Delsarte–Yudin bounds for 155 particles on the sphere S⁴ with the Riesz repulsion 1/r^(3/2)

N = 155 classical particles lie on the unit sphere in ℝ⁵, and r is the chord between two. The energy E sums 1/r^(3/2) over all 11935 pairs, and E₀ is its minimum.

Bounds are rounded outwards (lower ones down, upper ones up). Gaps come from the printed bounds.

With t = x·y = 1 − r²/2, a pair has f(t) = 1/(2 − 2t)^(3/4). The zonal polynomials of S⁴ are P₁ = t, P₂ = (5t² − 1)/4, P₃ = (7t³ − 3t)/4, P₄ = (21t⁴ − 14t² + 1)/8, P₅ = (33t⁵ − 30t³ + 5t)/8, P₆ = (429t⁶ − 495t⁴ + 135t² − 5)/64, P₇ = (715t⁷ − 1001t⁵ + 385t³ − 35t)/64, … By the addition theorem, each structure factor S_k = 1 + (2/155) Σ_pairs P_k(t) is a sum of squares. For h = Σ c_k P_k,
E = 12012.5 c₀ − 77.5 h(1) + Σ_pairs (f − h) + 77.5 Σ_(k≥1) c_k S_k,
so E₀ ≥ 12012.5 c₀ − 77.5 h(1) if h ≤ f and c₁, c₂, … ≥ 0.

Where should h touch f? The uniform moments are ⟨t^j⟩ = 0, 1/5, 0, 3/35, 0, 1/21, 0, 1/33, 0, … If S₁ to S_m vanished, a particle's 154 partners would have Σ t^j = 155⟨t^j⟩ − 1 = −1, 30, −1, 86/7, −1, 134/21, −1, 122/33, −1, … up to j = m. Rule m, the Gauss or Radau quadrature for these sums, puts w partners at each root t of a polynomial. As f's derivatives are nonnegative, its Hermite interpolant there is an h ≤ f. Each has c_k ≥ 0, and proves E₀ ≥ 77.5 Σ w f. The last column is the rule's own 1 + Σ w P_(m+1)(t), which no real configuration can make negative. All entries are calculated from the unrounded t and w.
m | polynomial | t (w) | f(t) | lower bound | S_(m+1)
1 | 154t + 1 | −0.006 (154) | 0.5917 | 7062 | −37
2 | (t + 1)(153t − 29) | −1 (25.38), 0.190 (128.62) | 0.3536, 0.6961 | 7634 | −41
3 | 149t² + 4t − 29 | −0.455 (75.79), 0.428 (78.21) | 0.4489, 0.9040 | 8115 | −17
4 | (t + 1)(203t² − 50t − 29) | −1 (7.47), −0.274 (87.82), 0.521 (58.71) | 0.3536, 0.4957, 1.032 | 8275 | −18
5 | 189t³ + 14t² − 77t − 2 | −0.664 (34.47), −0.026 (80.59), 0.616 (38.94) | 0.4059, 0.5833, 1.218 | 8403.0 | −8.8
6 | (t + 1)(525t³ − 119t² − 175t + 17) | −1 (2.88), −0.525 (47.81), 0.094 (72.64), 0.658 (30.67) | 0.3536, 0.4332, 0.6401, 1.330 | 8450.1 | −8.5
7 | 441t⁴ + 84t³ − 266t² − 28t + 17 | −0.779 (16.32), −0.325 (54.66), 0.219 (59.24), 0.695 (23.78) | 0.3861, 0.4814, 0.7158, 1.447 | 8480.6 | −3.7
8 | (t + 1)(561t⁴ − 36t³ − 306t² + 12t + 17) | −1 (1.2), −0.684 (24.19), −0.231 (54.78), 0.272 (52.43), 0.707 (21.39) | 0.3536, 0.4022, 0.5089, 0.7543, 1.493 | 8488.71 | −1.5
9 | 330t⁵ + 231t⁴ − 216t³ − 126t² + 22t + 7 | −0.895 (4.44), −0.614 (26.43), −0.189 (52.46), 0.288 (49.83), 0.710 (20.83) | 0.3682, 0.4153, 0.5221, 0.7668, 1.504 | 8490.10 | 4.7
At m = 10, the rule has a root outside (−1, 1). Rule 9 has S₁₁ = 5.6, S₁₂ = −3.5, S₁₃ = −1.6, S₁₄ = 2.5, S₁₅ = 0.81.

For an explicit h of degree 6, round the nodes to −1, −0.55, −0.55, 0.1, 0.1, 0.65, 0.65 (doubled where h is tangent). Calculated unrounded and shown to 5 decimals, f's divided differences are
order 0: 0.35355, 0.42803, 0.42803, 0.6435, 0.6435, 1.3067, 1.3067
order 1: 0.16551, 0.20711, 0.33148, 0.53625, 1.20583, 2.80008
order 2: 0.09244, 0.19133, 0.31503, 1.21742, 2.89863
order 3: 0.0899, 0.1903, 0.752, 3.05674
order 4: 0.09128, 0.46808, 1.92062
order 5: 0.22837, 1.21045
order 6: 0.5952
h = 0.35355 + 0.16551(t + 1) + 0.09244(t + 1)(t + 0.55) + 0.0899(t + 1)(t + 0.55)² + 0.09128(t + 1)(t + 0.55)²(t − 0.1) + 0.22837(t + 1)(t + 0.55)²(t − 0.1)² + 0.5952(t + 1)(t + 0.55)²(t − 0.1)²(t − 0.65)
= 0.59386 + 0.45886t + 0.3556t² + 0.14072t³ + 0.38083t⁴ + 0.97237t⁵ + 0.5952t⁶
= 0.72597 + 0.75068 P₁ + 0.70403 P₂ + 0.58554 P₃ + 0.40671 P₄ + 0.23573 P₅ + 0.08879 P₆.
Here f − h = (t + 1)(t + 0.55)²(t − 0.1)²(t − 0.65)² f⁽⁷⁾(ξ)/5040 ≥ 0, h(1) = 3.497 and E₀ ≥ 8449.

Rule 9 violates S₁₂ ≥ 0. Linear programs go further, with h ≤ f proved in interval arithmetic.
degree | k > 9 held at S_k ≈ 0 | nearest shells t (w) with w ≥ 0.01, uncertified | lower bound | next S_k ≤ −0.002 (k ≤ 28) | seconds
12 | 12 | −0.168 (49.42), 0.292 (48.9), 0.71 (20.72) | 8490.31 | S₁₃ = −4.0 | 0.08
13 | 12, 13 | −0.059 (30.85), 0.306 (45.15), 0.712 (20.44) | 8490.72 | S₁₄ = −1.7 | 0.07
14 | 12, 13, 14 | 0.015 (25.3), 0.316 (41.97), 0.712 (20.3) | 8490.90 | S₁₅ = −0.90 | 0.08
15 | 12, 13, 14, 15 | 0.056 (23.52), 0.322 (39.87), 0.712 (20.23) | 8490.97 | S₁₉ = −0.63 | 0.08
28 | 12, 13, 14, 15, 19 | 0.072 (22.14), 0.324 (39.19), 0.713 (20.22) | 8490.98 | – | 0.1

The best of 263 numerical descents has, numerically, 155 inequivalent sites, with t from −1 to 0.788. Its verified energy gives 8490.98 ≤ E₀ ≤ 8496.13. Random positions average 9001.9, so the correlation energy (the amount that the upper bound saves) is 505.8. Relative to the correlation energy, the gap is 284% at degree 1, 170% at 2, 75% at 3, 44% at 4, 18% at 5, 9.1% at 6, 3.1% at 7, 1.5% at 8, 1.2% at 9, 1.2% at 12, 1.1% at 13, 1.0% at 14, 1.0% at 15 and 1.0% at 28.

Of the remaining gap of 5.15, Σ (f − h) supplies 33.9% (all shares are uncertified, and from unrounded values). Here the trial's pairs are assigned to the relaxed optimum's nearest shell in t:
r | partners, relaxed | partners, trial | share of gap
0.758 | 20.2 | 20.61 | 30.1%
1.163 | 39.2 | 39.28 | 3.5%
1.362 | 22.1 | 23.68 | 0.1%
1.558 | 27.1 | 20.22 | under 0.1%
1.632 | 21.2 | 27.38 | under 0.1%
1.796 | 9.67 | 7.06 | under 0.1%
1.863 | 13.4 | 14.74 | 0.1%
1.994 | 1.12 | 1.05 | 0.1%
The S_k supply 66.1%, with 12.3% from those that the next table leaves out. Forbidding P_k at degree 28 adds the last column to the relative gap. A 0 means zero within the solvers' tolerance.
k | c_k | relaxed S_k | trial S_k | share of gap | loss
1 | 0.787 | 0 | 8.3×10⁻⁸ | under 0.1% | 640%
2 | 0.790 | 0 | 3.4×10⁻⁵ | under 0.1% | 243%
7 | 0.153 | 0 | 0.038 | 8.9% | 6.5%
8 | 0.0642 | 0 | 0.29 | 27.7% | 1.2%
9 | 0.0161 | 0 | 0.48 | 11.5% | 0.092%
10 | 0 | 6.3 | 5.3 | 0% | 0
11 | 0 | 1.0 | 0.31 | 0% | 0
12 | 0.00462 | 0 | 0.81 | 5.7% | 0.12%

No slack term can exceed the gap, so a ground state has every r ≥ 0.22 (by interval bounds on the last f − h; the trial's least is 0.651) and S₁ ≤ 5.15/(77.5c₁) ≤ 0.085, or |Σx| ≤ 3.7.